HeH²⁺ in a hard spheroid

Let r₁ and r₂ be the distances from z = −0.25 and z = 0.25 on the axis. An electron is kept to r₁ + r₂ < 0.75, with ψ = 0 on the boundary and H = −½∇² − 1/r₁ − 2/r₂, in atomic units. Enclose E, the lowest level with L_z = 1, in the 3D continuum.

Bounds are rounded outwards (lower ones down, upper ones up), as are the least and greatest ratios before they are added. Gaps come from the printed numbers.

Removing the wall and merging the charges gives E ≥ −9/8.

With ξ, η = (r₁ ± r₂)/0.5 and ψ = (x + iy) f(ξ)g(η), 2r₁r₂(H − ε)ψ/ψ = α(ξ) + β(η), where
  αf = (1 − ξ²)f″ − 4ξf′ − (0.125εξ² + 1.5ξ)f,
  βg = (η² − 1)g″ + 4ηg′ + (0.125εη² − ½η)g.
For positive f and g that vanish at the wall, min α + min β ≥ 0 proves E ≥ ε, and max α + max β ≤ 0 proves E ≤ ε, since (H − ε)ψ/ψ then has one sign (Barta). Put ξ = 1 + ½t in f and η = 1 − 2t in g, with derivatives in t from now on. When a quotient's numerator and denominator are expanded in t^j(1 − t)^(n − j), it is a weighted mean of the ratios of their coefficients.

At ε = 98:
  αf = −(4t + t²)f″ − (8 + 4t)f′ − (13.75 + 13t + 3.0625t²)f, and a finite α needs f″(1) = −(12/5)f′(1),
  f = (1 − t)(12 − 8t + t²) = 12 − 20t + 9t² − t³,
  α = (−5 − 22t + 35.5t² + 11.5t³ − 3.0625t⁴)/(12 − 8t + t²),
  with ratios −5/12 ≈ −0.417, −42/40 ≈ −1.050, −60.5/49 ≈ −1.235, −3.5/26 ≈ −0.135, 16.9375/5 ≈ 3.388.
  βg = −(t − t²)g″ − (2 − 4t)g′ + (11.75 − 48t + 49t²)g,
  g = 1 + 5t + 3t² − 11t³ − 3t⁴ + 4t⁵ + 5t⁶ − 3t⁷,
  β = (1.75 + 12.75t + 6.25t² − 166.25t³ + 435.75t⁴ − 398t⁵ + 157.75t⁶ − 289.25t⁷ + 389t⁸ − 147t⁹)/(1 + 5t + 3t² − 11t³ − 3t⁴ + 4t⁵ + 5t⁶ − 3t⁷),
  with ratios 1.75/1 ≈ 1.750, 28.5/14 ≈ 2.036, 171.25/79 ≈ 2.168, 381.5/234 ≈ 1.630, 504/400 ≈ 1.260, 618.75/405 ≈ 1.528, 678/240 ≈ 2.825, 211/80 ≈ 2.638, 34.5/14 ≈ 2.464, 2.75/1 ≈ 2.750.
Since −1.24 + 1.26 > 0, E ≥ 98.

At ε = 115:
  αf = −(4t + t²)f″ − (8 + 4t)f′ − (15.875 + 15.125t + 3.59375t²)f,
  f = (1 − t)(12 − 7t − t² + t³) = 12 − 19t + 6t² + 2t³ − t⁴,
  α = (−38.5 + 13.625t + 6.625t² − 3.59375t³ − 11.53125t⁴ − 3.59375t⁵)/(12 − 7t − t² + t³),
  with ratios −38.5/12 ≈ −3.208, −178.875/53 ≈ −3.375, −323.875/91 ≈ −3.559, −286.96875/76 ≈ −3.776, −136.84375/31 ≈ −4.414, −36.96875/5 ≈ −7.394.
  βg = −(t − t²)g″ − (2 − 4t)g′ + (13.875 − 56.5t + 57.5t²)g,
  g = 1 + 6t + 6t² − 14t³ − 18t⁴ + 30t⁵ − 10t⁶,
  β = (1.875 + 14.75t + 29.75t² − 80.25t³ − 517.75t⁴ + 2248.25t⁵ − 3408.75t⁶ + 2290t⁷ − 575t⁸)/(1 + 6t + 6t² − 14t³ − 18t⁴ + 30t⁵ − 10t⁶),
  with ratios 1.875/1 ≈ 1.875, 29.75/14 ≈ 2.125, 185.5/76 ≈ 2.441, 513/204 ≈ 2.515, 174.75/282 ≈ 0.620, 591/204 ≈ 2.897, 235.5/76 ≈ 3.099, 41.75/14 ≈ 2.982, 2.875/1 ≈ 2.875.
Since −3.20 + 3.10 < 0, E ≤ 115.

Polynomials fitted to flatten α and β do better, and are checked exactly. Numerical solutions guide the fits and each ε. The ranges are taken at ε ≈ E, and gaps are relative to the rise 107 above the free level for charge 3.
degree | range of α | range of β | lower | upper | relative gap | seconds
2 | 9.7 | 3.9 | 89 | 180 | 0.85 | 0.09
3 | 1.5 | 3.6 | 93 | 156 | 0.59 | 0.1
4 | 0.20 | 0.52 | 104.0 | 109.2 | 0.049 | 0.1
6 | 0.0011 | 0.035 | 106.06 | 106.31 | 0.0023 | 0.08
8 | 3.8e-6 | 0.0015 | 106.177 | 106.188 | 1.0e-4 | 0.1
11 | 7.9e-11 | 2.3e-5 | 106.18200 | 106.18216 | 1.5e-6 | 0.1
15 | 1.4e-14 | 5.8e-9 | 106.182075970 | 106.182076008 | 3.6e-10 | 0.2
α and β approach the separation constants −2.067 and 2.067 (uncertified).

Varying the wall's ξ:
wall's ξ | lower | upper
1.35 | 162.15995 | 162.15996
1.5 | 106.18207 | 106.18208
1.7 | 68.93476 | 68.93477
1.9 | 48.59873 | 48.59874